Relaxation rate of a birth–death process with stimulated and spontaneous emission

A count n = 0, 1, 2, … rises by one at rate b(n) = 4n²/(n² + 16) + 0.25(n + 1) (cooperative self-activation + stimulated and spontaneous emission) and falls by one at rate d(n) = n (decay). Bound the generator's gap Δ, with no cut-off on n.

Bounds are rounded outwards (lower ones down, upper ones up), and the constant B in Hardy's inequality is rounded up. Percentages come from the printed bounds.

For any observable f, the differences f(n+1) − f(n) decay under a tridiagonal matrix whose row n is −d(n), a(n) = b(n) + d(n+1), −b(n+1). Constants drop out, so its lowest level is Δ. A positive trial vector with successive ratios v(n) gives Chen's Barta-type bound Δ ≥ inf κ(n), κ = a(n) − d(n)/v(n−1) − b(n+1)v(n).
With v = 1, κ = (3n⁴ + 6n³ + 99n² − 416n + 560)/[4(n² + 2n + 17)(n² + 16)], and runs 35/68, 63/340, 0.11, 0.19, 51/164, 0.420, …. Its least value is at n = 2, so Δ ≥ 0.11.

From π(n+1)/π(n) = b(n)/d(n+1), the equilibrium π runs 0.68, 0.17, 0.063, 0.032, 0.020, 0.013, 0.0084, 0.0054, 0.0034, 0.0021, …, with median 0. Hardy's inequality gives Δ ≥ 1/(4B), where B is the largest product of a tail's probability and the resistance Σ1/(πb) between it and the median. From the unrounded π, the largest is 0.08679 × 24.19 for n ≥ 3. So Δ ≥ 1/(4 × 2.1) ≥ 0.119.

To force κ ≥ x, take p(n) = b(n+1)v(n) from the pivots p(n) = a(n) − x − b(n)d(n)/p(n−1). Long values of b, d and a are shown to five digits, but used unrounded:
n | b | d | a | p at x = 0.319, rounded down | at 0.32, up
0 | 0.25 | 0 | 1.25 | 0.931 | 0.93
1 | 25/34 | 1 | 93/34 | 1.626 | 1.625
2 | 1.55 | 2 | 4.55 | 2.324 | 2.323
3 | 2.44 | 3 | 6.44 | 2.971 | 2.969
4 | 3.25 | 4 | 8.25 | 3.555 | 3.552
5 | 323/82 | 5 | 815/82 | 4.079 | 4.075
6 | 235/52 | 6 | 599/52 | 4.552 | 4.546
7 | 326/65 | 7 | 846/65 | 4.983 | 4.973
8 | 5.45 | 8 | 14.45 | 5.381 | 5.363
9 | 1133/194 | 9 | 3073/194 | 5.753 | 5.72
10 | 719/116 | 10 | 1995/116 | 6.105 | 6.043
11 | 895/137 | 11 | 2539/137 | 6.442 | 6.322
12 | 6.85 | 12 | 19.85 | 6.77 | 6.528
13 | 2647/370 | 13 | 7827/370 | 7.097 | 6.588
14 | 1579/212 | 14 | 4759/212 | 7.436 | 6.301
15 | 1864/241 | 15 | 5720/241 | 7.813 | 5.003
16 | 545/68 | 16 | 1701/68 | 8.282 | −0.9369
17 | 5057/610 | 17 | 26.290 | 8.954 | –
18 | 2911/340 | 18 | 9371/340 | – | –
As p(17) ≥ b(18), continue with v = 1. Then κ(18 + j) − 0.319 ≥ (431j⁴ + 31894j³ + 898635j² + 11290052j + 52877580)/[1000(j² + 36j + 340)(j² + 38j + 377)] ≥ 0, so Δ ≥ 0.319. The pivot −0.9369 shows that a finite block has a level at or below 0.32, so Δ ≤ 0.32.

The same two tests, with x optimized:
pivots kept | tail v | Δ ≥ | Δ ≤ | width over the best upper bound | seconds
3 | 1 | 0.189 | 0.670 | 151% | 0.1
7 | 1 | 0.297 | 0.388 | 28% | 0.1
10 | 1 | 0.3158 | 0.336 | 6.3% | 0.2
13 | 1 | 0.31898 | 0.3224 | 1.1% | 0.1
16 | 1 | 0.319364 | 0.31982 | 0.14% | 0.1
20 | 1 | 0.319403 | 0.319425 | 0.0069% | 0.1
23 | 1 | 0.319405 | 0.319407 | <0.001% | 0.1

So 0.319405 ≤ Δ ≤ 0.319407, a width of under 0.001% of the upper bound. Hardy reaches 37% of that bound, and v = 1 reaches 34%. The test function n has ⟨b⟩/Var n ≈ 0.699/2.14, about 1.02 times that bound (uncertified).